The best order of 5 unequal ions in a quartic well

5 classical particles move on the x axis: 2 of kind A (charge q = 1, trap energy 0.25x⁴), 1 of kind B (charge q = 3, trap energy 0.75x⁴), 1 of kind C (charge q = 4, trap energy x⁴) and 1 of kind D (charge q = 6, trap energy 1.5x⁴). A pair at distance r adds qq′/r. Find the order in the ground state, and enclose its energy E₀.

Bounds, including the cost of other orders, are rounded outwards (lower ones down, upper ones up), and the closest rival's energy down and its slack up. Percentages come from the printed bounds.

In a fixed order each pair energy is convex in x′ − x, so it lies above its tangent at trial positions, a constant force qq′/r². The particles then decouple. With G the net force on one from the others, minimizing qx⁴/4 − Gx gives E ≥ E_trial − Σ [qx⁴/4 − Gx + ¾(G⁴/q)^(1/3)] for that whole order. Take ACBAD at −2.05, −1.29, −0.25, 0.48, 1.42. For each later particle, a row gives the distance, the pair energy and the force on that particle.
A₁ | 0.76, 5.2632, 6.925 | 1.8, 1.6667, 0.926 | 2.53, 0.3953, 0.156 | 3.47, 1.7291, 0.498
C₂ | 1.04, 11.5385, 11.095 | 1.77, 2.2599, 1.277 | 2.71, 8.8561, 3.268
B₃ | 0.73, 4.1096, 5.63 | 1.67, 10.7784, 6.454
A₄ | 0.94, 6.383, 6.79
particle | G | qx³ | slack
A₁ | −8.505 | −8.615 | 0.00048
C₂ | −8.715 | −8.587 | 0.00041
B₃ | −0.063 | −0.047 | 0.00022
A₄ | 0.273 | 0.111 | 0.015
D₅ | 17.01 | 17.18 | 0.00040
The rows' pair energies sum to 9.0543 + 22.6545 + 14.888 + 6.383, and the trap adds 13.2995. The minimum for ACBAD is therefore in [66.262, 66.280].

trial for ACBAD | lower | upper | gap/E₀
equal spacing 0.9 from −2.1, matched to the equilibrium | 53 | 68 | 23%
equilibrium rounded to 0.1 | 64.9 | 66.5 | 2.4%
equilibrium rounded to 0.01 | 66.262 | 66.280 | 0.027%
equilibrium rounded to 0.001 | 66.27828 | 66.27842 | 0.00021%

The closest rival, CBAAD, taken at −1.619, −0.624, 0.064, 0.534, 1.43, has the unbalanced forces −0.003, 0.008, 0.007, 0.001, −0.008, so it can't go below its energy less its slack, 66.3742 − 0.0007 = 66.3735. Certifying all 30 orders (up to reflection) at their equilibria, in interval arithmetic, took 0.04 s. The table has the lowest 14 and the highest two.
rank | order | spacings | E, at least
1 | ACBAD | 0.76, 1.04, 0.73, 0.93 | 66.27840
2 | CBAAD | 1.00, 0.69, 0.47, 0.90 | 66.3742
3 | ADABC | 0.90, 0.96, 0.74, 1.02 | 66.3763
4 | ACABD | 0.76, 0.76, 0.72, 1.23 | 66.397
5 | CABAD | 0.73, 0.68, 0.72, 0.92 | 66.447
6 | BCAAD | 0.99, 0.79, 0.48, 0.91 | 66.507
7 | ACBDA | 0.77, 1.08, 1.30, 0.91 | 66.546
8 | ADACB | 0.91, 0.98, 0.84, 1.01 | 66.580
9 | ADBAC | 0.91, 1.27, 0.70, 0.75 | 66.645
10 | ABCAD | 0.67, 1.02, 0.84, 0.95 | 66.663
11 | CAABD | 0.72, 0.44, 0.68, 1.21 | 66.719
12 | BACAD | 0.65, 0.75, 0.83, 0.94 | 66.844
13 | AACBD | 0.44, 0.71, 1.10, 1.25 | 66.904
14 | ABCDA | 0.68, 1.04, 1.43, 0.91 | 67.032
29 | BAADC | 0.64, 0.45, 0.94, 1.30 | 68.24
30 | AABDC | 0.44, 0.64, 1.27, 1.32 | 68.38
The first equilibrium's energy is at most 66.27841. So 66.27840 ≤ E₀ ≤ 66.27841, and the ground state is ACBAD. Any inequivalent order costs at least 0.095 more, about 0.14% of E₀.